Bazley's bounds for two particles in a three-dimensional trap, with Rydberg-dressed repulsion

Two particles in ℝ³ have H = ½(p₁² + p₂² + r₁² + r₂²) + V in oscillator units, with V = 1000/(64 + r⁶) at distance r. E is the lowest level with relative angular momentum 2 (as for bosons) and an unexcited centre of mass.

Bounds are rounded outwards (lower ones down, upper ones up). Gaps come from the printed numbers.

Write the state as f(r) times the free r² exp(−r²/4). On f, H = 5 + K + V, and means ⟨…⟩ have the weight r⁶ exp(−r²/2). Here Krᵏ = k rᵏ − k(k + 5) rᵏ⁻², so Kr² = −14 + 2r². ⟨Krᵏ⟩ = 0 gives ⟨r²⟩ = 7, ⟨r⁴⟩ = 63, ⟨r⁶⟩ = 693, ⟨r⁸⟩ = 9009 and ⟨r¹⁰⟩ = 135135.

K has eigenfunctions f₀ = 1 and f₁ = 1 − (1/7)r², at 0 and 2, and ⟨f₁²⟩ = ⟨1 − (2/7)r² + (1/49)r⁴⟩ = 1 − 2 + 9/7 = 2/7. If P projects on the first n, Schwarz's inequality gives Bazley's V ≥ P(PV⁻¹P)⁻¹P. K plus this smaller operator is an n × n matrix with all other levels untouched, so its levels are lower bounds. V⁻¹ = (64 + r⁶)/1000 needs
⟨f₀|64 + r⁶|f₀⟩ = ⟨64 + r⁶⟩ = 64 + 693 = 757
⟨f₀|64 + r⁶|f₁⟩ = ⟨64 − (64/7)r² + r⁶ − (1/7)r⁸⟩ = 64 − 64 + 693 − 1287 = −594
⟨f₁|64 + r⁶|f₁⟩ = ⟨64 − (128/7)r² + (64/49)r⁴ + r⁶ − (2/7)r⁸ + (1/49)r¹⁰⟩ = 6266/7.
Normalized, V⁻¹ ≈ [[0.7570, −1.111], [−1.111, 3.133]], which is inverted before rounding.
n = 1 gives the level 1000/757 ≈ 1.321 < 2, so E − 5 ≥ 1.321.
For n = 2, inverting and adding K gives [[2.7561, 0.9776], [0.9776, 2.6659]], with lowest eigenvalue 2.711 − √(0.0451² + 0.9776²) ≈ 1.732 < 4, so E − 5 ≥ 1.732.

Rayleigh–Ritz in the same functions gives upper bounds. Here are the bounds on E − 5, with gaps relative to V's shift of this level, about 1.79.
n | lower | upper | gap
1 | 1.321 | 4.623 | 184%
2 | 1.732 | 1.882 | 8.4%
4 | 1.760 | 1.801 | 2.3%
8 | 1.79422 | 1.79523 | 0.056%
16 | 1.794958 | 1.794992 | 0.0019%
32 | 1.79498815 | 1.79498849 | 1.9×10⁻⁵%
Inner projections and Rayleigh–Ritz on 24 powers of r, odd ones included (0.31 s), give 1.794988393 ≤ E − 5 ≤ 1.794988470. Altogether 6.794988393 ≤ E ≤ 6.794988470.